Band minimum with Rashba spin–orbit coupling and a Zeeman term, in a centred rectangular lattice with plane group cm

A spin-½ particle in the infinite plane has H = p² + 0.3 p₁σy − 0.3 p₂σx + 0.05 σz + V, where p₁ and p₂ are the components of −i∇ along ∇x and across it (on the side of ∇y), and

V = −C₁ + 0.5 C₂ + 0.4 C₃
C₁ = cos x cos y
C₂ = cos 2y
C₃ = sin 2y

The coordinates are the phases bᵢ·r of the conventional cell's reciprocal basis, so ∇² = ∂x² + 0.5∂y², with energies in units of ħ²b₁²/2m. Reciprocal vectors G = (h, j) have integer entries with h + j even, and |G|² = h² + 0.5j². Bound its least energy E₁ over all Bloch vectors. Γ is the point k = 0.

Bounds are rounded outwards (lower ones down, upper ones up), and squared distances are rounded up. Percentages come from the printed numbers.

Term by term V ≥ −(1×1 + 0.5×1 + 0.4×1) = −1.9, and subdividing the cell proves V ≥ v = −1.13. First bound E₀, the least energy of p² + V, whose eigenfunction is positive and so fully symmetric.

function | t = p² | mean square
f₁ = 1 | 0 | 1
f₂ = cos x cos y | 1.5 | 1/4
f₃ = cos x sin y | 1.5 | 1/4
f₄ = cos 2y | 2 | 1/2
f₅ = sin 2y | 2 | 1/2
f₆ = cos 2x | 4 | 1/2
f₇ = cos x cos 3y | 5.5 | 1/4
f₈ = cos x sin 3y | 5.5 | 1/4
f₉ = cos 2x cos 2y | 6 | 1/4

C₁f₁ = f₂
C₂f₁ = f₄
C₃f₁ = f₅
Vf₁ = −f₂ + 0.5 f₄ + 0.4 f₅
C₁f₂ = (1/4) f₁ + (1/4) f₄ + (1/4) f₆ + (1/4) f₉
C₂f₂ = (1/2) f₂ + (1/2) f₇
C₃f₂ = (1/2) f₃ + (1/2) f₈
Vf₂ = −0.25 f₁ + 0.25 f₂ + 0.2 f₃ − 0.25 f₄ − 0.25 f₆ + 0.25 f₇ + 0.2 f₈ − 0.25 f₉

Orthogonal to f₁ and f₂, p² + V ≥ t + v ≥ 1.5 − 1.13 = 0.37. So E = −0.267 is a lower bound if the Schur complement of p² + V − E on f₁ and f₂ is nonnegative. Each other function lowers that by at most the product of its couplings over t + v − E, which leaves [[a, b], [b, c]], with
a = 0.267 − 0.205/1.137 ≥ 0.0867
c = 0.50425 − 0.01/0.637 − 0.03125/1.137 − 0.03125/3.137 − 0.025625/4.637 − 0.015625/5.137 ≥ 0.4425
|b| = |−0.25 + 0.0625/1.137| ≤ 0.1951
As a > 0 and ac ≥ b², E₀ ≥ −0.267. From above, f₁ + u f₂ has energy (−0.5 u + 0.4375 u²)/(1 + 0.25 u²), and u = 0.53 gives E₀ ≤ −0.132. More functions give −0.20858 ≤ E₀ ≤ −0.20857.

Without V the least energy is min [p² − √(0.09 p² + 0.0025)] = −0.05, so E₁ ≥ −1.1800. Multiplying the minimizing spinor plane wave by that eigenfunction gives E₁ ≤ E₀ − 0.05 ≤ −0.2585. Completing squares, H = (p₁ + 0.15σy)² + (p₂ − 0.15σx)² − 0.045 + 0.05σz + V. A gauge field, even a matrix one, can't bring the kinetic energy below that of the spinor's modulus, so this diamagnetic inequality gives E₁ ≥ E₀ − 0.045 − 0.05 ≥ −0.3036. Or give a share s of p² to the spin terms and the rest to V, and add the two parts' least energies. These rows include the best of s = 0.1, 0.2, …, 0.9:

s | spin part ≥ | lattice part ≥ | E₁ ≥
0.1 | −0.2278 | −0.2261 | −0.4539
0.3 | −0.0834 | −0.2719 | −0.3553
0.5 | −0.0589 | −0.3426 | −0.4015

V's symmetries, with the spin turned to match and time reversed for each reflection, leave 1/2 of the zone, a quadrilateral with corners (3/4, 0), (1/4, 1), (−1/4, 1) and (−3/4, 0). Keep 86 spinor waves, and use H ≥ p² − 0.3 |p| − 1.18 on the rest, with |p| ≥ |G| − max |k|, in a Schur complement at energy 0.6, to get a lower matrix. Cut the domain into cells, and let μ be the lower matrix's least eigenvalue at k, which is at most the lowest band there. For any point c, μ − |k − c|² is concave in k, so its least value at the corners bounds the whole cell. With rounded entries, eight triangles give E₁ ≥ −0.3287:

corners | μ there | c | squared distance to c | least difference
(−1/8, 1/2), (−1/4, 1), (−1/2, 1/2) | −0.2099, −0.0725, −0.1156 | (−0.19, 0.5) | 0.0043, 0.1286, 0.0961 | −0.2142
(0, 0), (−1/2, 1/2), (−3/4, 0) | −0.2662, −0.1156, −0.0332 | (−0.22, 0.01) | 0.0485, 0.1985, 0.2810 | −0.3147
(0, 0), (−1/8, 1/2), (−1/2, 1/2) | −0.2662, −0.2099, −0.1156 | (−0.15, 0.15) | 0.0338, 0.0619, 0.1838 | −0.3000
(1/4, 1/2), (−1/4, 1), (−1/8, 1/2) | −0.1854, −0.0725, −0.2099 | (0.03, 0.58) | 0.0516, 0.1666, 0.0273 | −0.2391
(1/4, 1/2), (−1/8, 1/2), (0, 0) | −0.1854, −0.2099, −0.2662 | (0.03, 0.18) | 0.0996, 0.0753, 0.0171 | −0.2852
(1/4, 1/2), (1/4, 1), (−1/4, 1) | −0.1854, −0.0332, −0.0725 | (0.08, 0.67) | 0.0434, 0.0834, 0.1634 | −0.2359
(3/4, 0), (1/4, 1/2), (0, 0) | −0.0725, −0.1854, −0.2662 | (0.25, 0) | 0.2500, 0.1250, 0.0625 | −0.3287
(3/4, 0), (1/4, 1), (1/4, 1/2) | −0.0725, −0.0332, −0.1854 | (0.48, 0.45) | 0.1742, 0.2042, 0.0542 | −0.2467

Ritz's value at about (0.005, 0.001), found by the bisection below, gives E₁ ≤ −0.266148. The slack is the distance to the best upper bound, as a share of E₀ − E₁ ≈ 0.0576. Now bisect the worst cell repeatedly, each half keeping its parent's bound if that is better. Here the corner values and distances aren't rounded.

method | E₁ ≥ | slack | time
diamagnetic | −0.3036 | 65% | –
sharing, s = 0.3 | −0.3553 | 155% | –
two triangles | −0.6159 | 607% | 8 ms
eight triangles | −0.3267 | 105% | 48 ms
30 triangles | −0.2676 | 2.5% | 0.3 s
120 triangles | −0.266150 | 0.0035% | 1.3 s

So −0.266150 ≤ E₁ ≤ −0.266148. At Γ the band is at least −0.266146, so the minimum isn't there. The spin terms gain between 1.15 and 1.16 times what they do without V. At other couplings:

spin–orbit terms times | E₀ − E₁ | without V | a near-best k
0.5 | [0.0518, 0.0519] | 0.0500 | (0, 0)
1 | [0.0575, 0.0576] | 0.0500 | (0.005, 0.001)
1.5 | [0.0764, 0.0765] | 0.0630 | (0.19, 0)